Two equal rooms joined by two doors

The hard box 0 < x < 18, 0 < y < 10 has a thin hard wall at x = 9, open for 0 < y < 7 and 8 < y < 9. Bound the lowest levels of the continuum −∇².

Bounds, including those on the lowest level's shift, are rounded outwards (lower ones down, upper ones up). Gaps and the shift come from the printed numbers.

Without the wall, the first levels are 53π²/4050 = 0.1292 and 181π²/8100 = 0.22054. With the doors shut, the first is 181π²/8100 = 0.22054. At energy E, the mode sin qy with q = mπ/10 has κ = √(q² − E), and with unit value at the wall and zero at both ends, its slope drops there by D = 2κ coth 9κ.

Weinstein's method lowers the levels by relaxing ψ = 0 on the wall to the single condition ∫gψ dy = 0. Take g = 12 on (7, 7.25), 4 on (7.25, 7.75), 5 on (7.75, 8), 3 on (9, 9.25) and 1 on (9.25, 10), so that G = ∫g sin qy dy = [12 cos(7q) − 8 cos(29q/4) + cos(31q/4) − 5 cos(8q) + 3 cos(9q) − 2 cos(37q/4) − cos(10q)]/q. At E = 0.154:

m | κ | D | G | G²/D ≤
1 | 0.23517i | −0.2856 | 4.8333 | −81.79
2 | 0.4907 | 0.9817 | −6.685 | 45.53
3 | 0.8569 | 1.714 | 4.590 | 12.30
4 | 1.194 | 2.388 | −0.202 | 0.02
5 | 1.521 | 3.042 | −3.420 | 3.85
6 | 1.8437 | 3.687 | 3.940 | 4.22
7 | 2.164 | 4.328 | −1.276 | 0.38
8 | 2.4824 | 4.965 | −2.510 | 1.27
9 | 2.800 | 5.600 | 4.788 | 4.10
10 | 3.117 | 6.234 | −4.209 | 2.85

The later terms add at most 5.59, for a total of at most −1.68. A negative total means that the constraint removes the one level below E, so λ₁ ≥ 0.154. From above, let ψ solve −∇²ψ = Eψ in each room. Across the doors it is piecewise linear, with 0 at the ends and 6 at 3.5, 3 at 6.5 and 1 at 8.5. Its transform is F = [19/7 sin(7q/2) + 5 sin(13q/2) − 6 sin(7q) − 2 sin(8q) + 4 sin(17q/2) − 2 sin(9q)]/q². At E = 0.159:

m | κ | D | F | F²D ≤
1 | 0.24557i | −0.3652 | 20.687 | −156.2
2 | 0.4856 | 0.9715 | 9.369 | 85.3
3 | 0.8540 | 1.708 | −2.961 | 15.0
4 | 1.1917 | 2.383 | −1.317 | 4.2
5 | 1.5193 | 3.039 | 0.557 | 1.0
6 | 1.8423 | 3.685 | −1.335 | 6.6
7 | 2.1627 | 4.325 | 1.121 | 5.5
8 | 2.4814 | 4.963 | 0.948 | 4.5
9 | 2.799 | 5.598 | −1.421 | 11.4
10 | 3.116 | 6.232 | 0.637 | 2.6

The later terms add at most 14.3, for a total of at most −5.8. This has the sign of ∫|∇ψ|² − Eψ², so λ₁ ≤ 0.159. With several functions of each kind the sums become matrices, whose negative eigenvalues count the levels. The first row below starts afresh, with a constant g on each piece of wall and a single hat function in each door, and later rows subdivide these, most finely near the wall's tips. Levels that the first row already fixes to within 0.05% are left out.

functions g, ψ | λ₁ | λ₃ | λ₄ | λ₅ | λ₁'s gap/shift | time
2, 2 | 0.153 to 0.167 | 0.3851 to 0.3931 | 0.489 to 0.517 | 0.5166 to 0.5234 | 21% | 0.1 s
7, 6 | 0.1544 to 0.1575 | 0.3860 to 0.3902 | 0.492 to 0.504 | 0.5166 to 0.5167 | 4.7% | 0.1 s
14, 14 | 0.15485 to 0.15537 | 0.3862 to 0.3868 | 0.4928 to 0.4944 | 0.5166 to 0.5167 | 0.79% | 0.2 s
31, 32 | 0.154985 to 0.155040 | 0.3862 to 0.3864 | 0.4931 to 0.4934 | 0.5166 to 0.5167 | 0.084% | 0.3 s

The shift of λ₁ from the shut room is 0.06550 to 0.06556, and the table divides by the first. This shift is also the splitting from the lowest odd state, since that ignores the doors.